A correlation in the Ising ferromagnet in a field on a two-dimensional net with coordination 3 and 4

The infinite net has sites A, B, C and D in each cell (x,y). The bonds are A–B, A–B(−1,0), A–C, A–D(0,−1), B–D, C–D, C–D(−1,0) and their translates, where a bare letter means cell 0. Each site has a spin + or −, and δᵢⱼ is 1 for equal spins and 0 otherwise, while uᵢ is 1 for + and 0 for −. The Boltzmann weight has a factor 2^δᵢⱼ for each bond and (4/3)^uᵢ for each site. Up to a shift of the energy's zero, that is H = −ΣJσᵢσⱼ − hΣσᵢ with βJ = 0.347 and βh = 0.144. Bound ⟨δᵢⱼ⟩ on sites B and D, averaged over the lattice's symmetries, in any periodic Gibbs state.

Bounds are rounded outwards (lower ones down, upper ones up), and the gaps between them come from the printed numbers.

Averaging over lattice symmetries keeps a state Gibbs. In a Gibbs state any finite set of free sites has Boltzmann probabilities given its boundary (the Dobrushin–Lanford–Ruelle equations), but the boundary's distribution is unknown. So any quantity's average lies between its least and greatest conditional mean, and terms that average to zero by symmetry may be added to it first. The tables give these conditional means, with one boundary state for each distinct row of means, and in each ⟨X⟩ is the wanted average.

Let site 0 = B be free, with the boundary 1 = A, 2 = A(1,0), 3 = D. Take X = δ₀₃, Y = (u₁ + u₂)/2 and V = u₃. By symmetry ⟨Y⟩ = ⟨V⟩.
boundary | odds +:− | X | Y | V | X + (1/15)(Y − V) | X + (1/2)(Y − V)
+++ | 32:3 | 32/35 | 1 | 1 | 0.914 | 32/35
++− | 8:3 | 3/11 | 1 | 0 | 0.339 | 0.773
+−+ | 8:3 | 8/11 | 1/2 | 1 | 0.694 | 0.477
+−− | 2:3 | 3/5 | 1/2 | 0 | 0.633 | 0.850
−−+ | 2:3 | 2/5 | 0 | 1 | 1/3 | −0.100
−−− | 1:6 | 6/7 | 0 | 0 | 0.857 | 0.857
X + (1/15)(Y − V) is least at −−+, so ⟨X⟩ ≥ 1/3. X + (1/2)(Y − V) is greatest at +++, so ⟨X⟩ ≤ 32/35.

Let sites 0 = A and 1 = C be free, with the boundary 2 = B, 3 = B(−1,0), 4 = D(0,−1), 5 = D, 6 = D(−1,0). Take X = δ₀₁, Y = (δ₂₅ + δ₃₆)/2, V = u₀ and W = u₄. By symmetry ⟨X⟩ = ⟨Y⟩ and ⟨V⟩ = ⟨W⟩.
boundary | odds ++:+−:−+:−− | X | Y | V | W | X + (8/23)(X − Y) + (1/18)(V − W) | X + (3/13)(X − Y) + (1/11)(V − W)
+++++ | 512:48:24:9 | 521/593 | 1 | 560/593 | 1 | 0.833 | 6518/7709
++++− | 128:48:6:9 | 137/191 | 1/2 | 176/191 | 1 | 0.788 | 0.760
+++−− | 64:96:3:18 | 82/181 | 0 | 160/181 | 1 | 0.604 | 0.547
++−++ | 128:12:24:9 | 137/173 | 1 | 140/173 | 0 | 0.764 | 0.817
++−+− | 32:12:6:9 | 41/59 | 1/2 | 44/59 | 0 | 0.804 | 0.808
++−−− | 16:24:3:18 | 34/61 | 0 | 40/61 | 0 | 0.788 | 0.746
+−+++ | 128:12:24:9 | 137/173 | 1/2 | 140/173 | 1 | 0.883 | 0.842
+−++− | 32:12:6:9 | 41/59 | 1 | 44/59 | 1 | 0.575 | 0.601
+−+−+ | 32:12:6:9 | 41/59 | 0 | 44/59 | 1 | 0.923 | 0.832
+−+−− | 16:24:3:18 | 34/61 | 1/2 | 40/61 | 1 | 0.558 | 0.539
+−−++ | 32:3:24:9 | 41/68 | 1/2 | 35/68 | 0 | 0.667 | 0.673
+−−+− | 8:3:6:9 | 17/26 | 1 | 11/26 | 0 | 0.5569 | 0.612
+−−−+ | 8:3:6:9 | 17/26 | 0 | 11/26 | 0 | 0.905 | 0.843
+−−−− | 4:6:3:18 | 22/31 | 1/2 | 10/31 | 0 | 0.801 | 0.787
−−+++ | 32:3:24:9 | 41/68 | 0 | 35/68 | 1 | 0.786 | 0.698
−−++− | 8:3:6:9 | 17/26 | 1/2 | 11/26 | 1 | 0.675 | 0.637
−−+−− | 4:6:3:18 | 22/31 | 1 | 10/31 | 1 | 0.571 | 0.581
−−−++ | 32:3:96:36 | 68/167 | 0 | 35/167 | 0 | 0.560 | 0.520
−−−+− | 8:3:24:36 | 44/71 | 1/2 | 11/71 | 0 | 0.670 | 0.661
−−−−− | 2:3:6:36 | 38/47 | 1 | 5/47 | 0 | 0.748 | 0.774
X + (8/23)(X − Y) + (1/18)(V − W) is least at +−−+−, so ⟨X⟩ ≥ 0.5569. X + (3/13)(X − Y) + (1/11)(V − W) is greatest at +++++, so ⟨X⟩ ≤ 6518/7709.

Using every such identity gives a linear program for the boundary states' probabilities. Each row below adds one set of free sites, which replaces any that it contains. Gaps are relative to |⟨δᵢⱼ⟩ − 1/2|, the distance from random states, which is 0.289 at the last row's midpoint.
region added | unknowns | ⟨δᵢⱼ⟩ ≥ | ⟨δᵢⱼ⟩ ≤ | gap | time
each single site | 18 | 0.638 | 0.897 | 90% | 0.03 s
A, C | 20 | 0.707 | 0.829 | 42% | 0.02 s
B(−1,0), A | 52 | 0.757 | 0.821 | 22% | 0.04 s
D(0,−1), A | 76 | 0.757 | 0.821 | 22% | 0.06 s
B(−1,0), A, C | 56 | 0.764 | 0.811 | 16% | 0.04 s
B(−1,0), D(−1,0), A | 120 | 0.771 | 0.802 | 11% | 0.1 s
B(−1,0), A, B, C | 108 | 0.772 | 0.802 | 10% | 0.08 s
B(−1,0), D(−1,0), A, B, C | 88 | 0.774 | 0.797 | 8.0% | 0.07 s
B(−1,0), C(−1,0), D(−1,0), A, B, C | 60 | 0.774 | 0.797 | 8.0% | 0.05 s
B(−1,0), A, B, C, D, A(1,0), C(1,0) | 152 | 0.7851 | 0.7920 | 2.4% | 0.3 s

In row 10, the range is [0.6447, 0.8328] from one region and its own symmetries alone, [0.7731, 0.7987] with identities between single sites and [0.7849, 0.7921] with those between pairs. The largest shifts, in total variation, that each neighbour alone can cause in a site's distribution sum to as much as 4×9/28 ≈ 1.29, so Dobrushin's criterion does not apply. With the weight 2^(δᵢⱼ) changed to w^(δᵢⱼ), row 10 gives [0.5748, 0.5763] at w = 5/4, [0.6385, 0.6453] at w = 3/2, [0.9446, 0.9495] at w = 3 and [0.8861, 0.9919] at w = 5.